Kerr modes with pair creation on a square

The a are boson annihilation operators, with no limit on the numbers n = a†a. Enclose the lowest eigenvalue E₀ of
  (a) H = −4a₁†a₁ − 4a₂†a₂ − 4a₃†a₃ − 4a₄†a₄ + a₁†²a₁² + a₂†²a₂² + a₃†²a₃² + a₄†²a₄² − (3a₁a₂ + 3a₁a₄ + 6a₁² + 3a₂a₃ + 6a₂² + 3a₃a₄ + 6a₃² + 6a₄² + h.c.)
  (b) H = a₁†a₁ + a₂†a₂ + a₃†a₃ + a₄†a₄ + a₁†²a₁² + a₂†²a₂² + a₃†²a₃² + a₄†²a₄² − (6a₁a₂ + 6a₁a₄ + 6a₁² + 6a₂a₃ + 6a₂² + 6a₃a₄ + 6a₃² + 6a₄² + h.c.)
  (c) H = 4a₁†a₁ − 8a₂†a₂ + 4a₃†a₃ + 4a₄†a₄ + a₁†²a₁² + a₂†²a₂² + a₃†²a₃² + a₄†²a₄² − (6a₁a₂ + 4a₁a₄ + 8a₁² + 6a₂a₃ + 8a₂² + 4a₃a₄ + 8a₃² + 4a₄² + h.c.)
  (d) H = a₁†²a₁² + a₂†²a₂² + a₃†²a₃² + a₄†²a₄² − (4a₁a₂ + 4a₁a₄ + 2a₁² + 4a₂a₃ + 2a₂² + 4a₃a₄ + 2a₃² + 2a₄² + h.c.)

Bounds are rounded outwards (lower ones down, upper ones up). Percentages come from the rounded numbers as printed.

(a) With |A|² = A†A, put each term that changes the n's into a square:
  3|a₁ − a₂†|² = 3 + 3a₁†a₁ + 3a₂†a₂ − (3a₁a₂ + h.c.)
  3|a₁ − a₄†|² = 3 + 3a₁†a₁ + 3a₄†a₄ − (3a₁a₄ + h.c.)
  3|a₂ − a₃†|² = 3 + 3a₂†a₂ + 3a₃†a₃ − (3a₂a₃ + h.c.)
  3|a₃ − a₄†|² = 3 + 3a₃†a₃ + 3a₄†a₄ − (3a₃a₄ + h.c.)
  (6/11)|−11 + a₁²|² = 66 + (6/11)a₁†²a₁² − (6a₁² + h.c.)
  (6/11)|−11 + a₂²|² = 66 + (6/11)a₂†²a₂² − (6a₂² + h.c.)
  (6/11)|−11 + a₃²|² = 66 + (6/11)a₃†²a₃² − (6a₃² + h.c.)
  (6/11)|−11 + a₄²|² = 66 + (6/11)a₄†²a₄² − (6a₄² + h.c.)
Since a†²a² = n(n − 1), what is left is −276 and a function of each whole number n:
  (5/11)n₁(n₁ − 1) − 10n₁ ≥ −60, at n₁ = 11
  (5/11)n₂(n₂ − 1) − 10n₂ ≥ −60, at n₂ = 11
  (5/11)n₃(n₃ − 1) − 10n₃ ≥ −60, at n₃ = 11
  (5/11)n₄(n₄ − 1) − 10n₄ ≥ −60, at n₄ = 11
The squares are nonnegative, so adding all this gives E₀ ≥ −516.

For an upper bound, take coherent states with α = (3.5, 3.5, 3.5, 3.5), which replace each a and a† by its α. Then ⟨H⟩ = −4·12.25 − 4·12.25 − 4·12.25 − 4·12.25 + 150.0625 + 150.0625 + 150.0625 + 150.0625 − 6·12.25 − 6·12.25 − 12·12.25 − 6·12.25 − 12·12.25 − 6·12.25 − 12·12.25 − 12·12.25 = −477.75.

Hence −516 ≤ E₀ ≤ −477.75, a gap of 8.0% of the trial energy's depth below the vacuum (at 0).

(b) Take
  6|a₁ − a₂†|² = 6 + 6a₁†a₁ + 6a₂†a₂ − (6a₁a₂ + h.c.)
  6|a₁ − a₄†|² = 6 + 6a₁†a₁ + 6a₄†a₄ − (6a₁a₄ + h.c.)
  6|a₂ − a₃†|² = 6 + 6a₂†a₂ + 6a₃†a₃ − (6a₂a₃ + h.c.)
  6|a₃ − a₄†|² = 6 + 6a₃†a₃ + 6a₄†a₄ − (6a₃a₄ + h.c.)
  (6/11)|−11 + a₁²|² = 66 + (6/11)a₁†²a₁² − (6a₁² + h.c.)
  (6/11)|−11 + a₂²|² = 66 + (6/11)a₂†²a₂² − (6a₂² + h.c.)
  (6/11)|−11 + a₃²|² = 66 + (6/11)a₃†²a₃² − (6a₃² + h.c.)
  (6/11)|−11 + a₄²|² = 66 + (6/11)a₄†²a₄² − (6a₄² + h.c.)
What is left is −288 and
  (5/11)n₁(n₁ − 1) − 11n₁ ≥ −793/11, at n₁ = 13
  (5/11)n₂(n₂ − 1) − 11n₂ ≥ −793/11, at n₂ = 13
  (5/11)n₃(n₃ − 1) − 11n₃ ≥ −793/11, at n₃ = 13
  (5/11)n₄(n₄ − 1) − 11n₄ ≥ −793/11, at n₄ = 13
So E₀ ≥ −6340/11 ≥ −576.3637.

For an upper bound, take coherent states with α = (3.5, 3.5, 3.5, 3.5). Then ⟨H⟩ = 12.25 + 12.25 + 12.25 + 12.25 + 150.0625 + 150.0625 + 150.0625 + 150.0625 − 12·12.25 − 12·12.25 − 12·12.25 − 12·12.25 − 12·12.25 − 12·12.25 − 12·12.25 − 12·12.25 = −526.75.

Hence −576.3637 ≤ E₀ ≤ −526.75, a gap of 9.4% of the trial energy's depth below the vacuum (at 0).

(c) Take
  |3a₁ − 2a₂†|² = 4 + 9a₁†a₁ + 4a₂†a₂ − (6a₁a₂ + h.c.)
  (1/3)|3a₁ − 4a₄†|² = 16/3 + 3a₁†a₁ + (16/3)a₄†a₄ − (4a₁a₄ + h.c.)
  |2a₂ − 3a₃†|² = 9 + 4a₂†a₂ + 9a₃†a₃ − (6a₂a₃ + h.c.)
  (1/3)|3a₃ − 4a₄†|² = 16/3 + 3a₃†a₃ + (16/3)a₄†a₄ − (4a₃a₄ + h.c.)
  (2/3)|−12 + a₁²|² = 96 + (2/3)a₁†²a₁² − (8a₁² + h.c.)
  (2/3)|−12 + a₂²|² = 96 + (2/3)a₂†²a₂² − (8a₂² + h.c.)
  (2/3)|−12 + a₃²|² = 96 + (2/3)a₃†²a₃² − (8a₃² + h.c.)
  (4/7)|−7 + a₄²|² = 28 + (4/7)a₄†²a₄² − (4a₄² + h.c.)
What is left is −1019/3 and
  (1/3)n₁(n₁ − 1) − 8n₁ ≥ −52, at n₁ = 12
  (1/3)n₂(n₂ − 1) − 16n₂ ≥ −200, at n₂ = 24
  (1/3)n₃(n₃ − 1) − 8n₃ ≥ −52, at n₃ = 12
  (3/7)n₄(n₄ − 1) − (20/3)n₄ ≥ −88/3, at n₄ = 8
So E₀ ≥ −673.

For an upper bound, take coherent states with α = (3.5, 4, 3.5, 2.5). Then ⟨H⟩ = 4·12.25 − 8·16 + 4·12.25 + 4·6.25 + 150.0625 + 256 + 150.0625 + 39.0625 − 12·14 − 8·8.75 − 16·12.25 − 12·14 − 16·16 − 8·8.75 − 16·12.25 − 8·6.25 = −583.8125.

Hence −673 ≤ E₀ ≤ −583.8125, a gap of 15% of the trial energy's depth below the vacuum (at 0).

(d) Take
  4|a₁ − a₂†|² = 4 + 4a₁†a₁ + 4a₂†a₂ − (4a₁a₂ + h.c.)
  4|a₁ − a₄†|² = 4 + 4a₁†a₁ + 4a₄†a₄ − (4a₁a₄ + h.c.)
  4|a₂ − a₃†|² = 4 + 4a₂†a₂ + 4a₃†a₃ − (4a₂a₃ + h.c.)
  4|a₃ − a₄†|² = 4 + 4a₃†a₃ + 4a₄†a₄ − (4a₃a₄ + h.c.)
  (1/3)|−6 + a₁²|² = 12 + (1/3)a₁†²a₁² − (2a₁² + h.c.)
  (1/3)|−6 + a₂²|² = 12 + (1/3)a₂†²a₂² − (2a₂² + h.c.)
  (1/3)|−6 + a₃²|² = 12 + (1/3)a₃†²a₃² − (2a₃² + h.c.)
  (1/3)|−6 + a₄²|² = 12 + (1/3)a₄†²a₄² − (2a₄² + h.c.)
What is left is −64 and
  (2/3)n₁(n₁ − 1) − 8n₁ ≥ −28, at n₁ = 6
  (2/3)n₂(n₂ − 1) − 8n₂ ≥ −28, at n₂ = 6
  (2/3)n₃(n₃ − 1) − 8n₃ ≥ −28, at n₃ = 6
  (2/3)n₄(n₄ − 1) − 8n₄ ≥ −28, at n₄ = 6
So E₀ ≥ −176.

For an upper bound, take coherent states with α = (2.5, 2.5, 2.5, 2.5). Then ⟨H⟩ = 39.0625 + 39.0625 + 39.0625 + 39.0625 − 8·6.25 − 8·6.25 − 4·6.25 − 8·6.25 − 4·6.25 − 8·6.25 − 4·6.25 − 4·6.25 = −143.75.

Hence −176 ≤ E₀ ≤ −143.75, a gap of 22% of the trial energy's depth below the vacuum (at 0).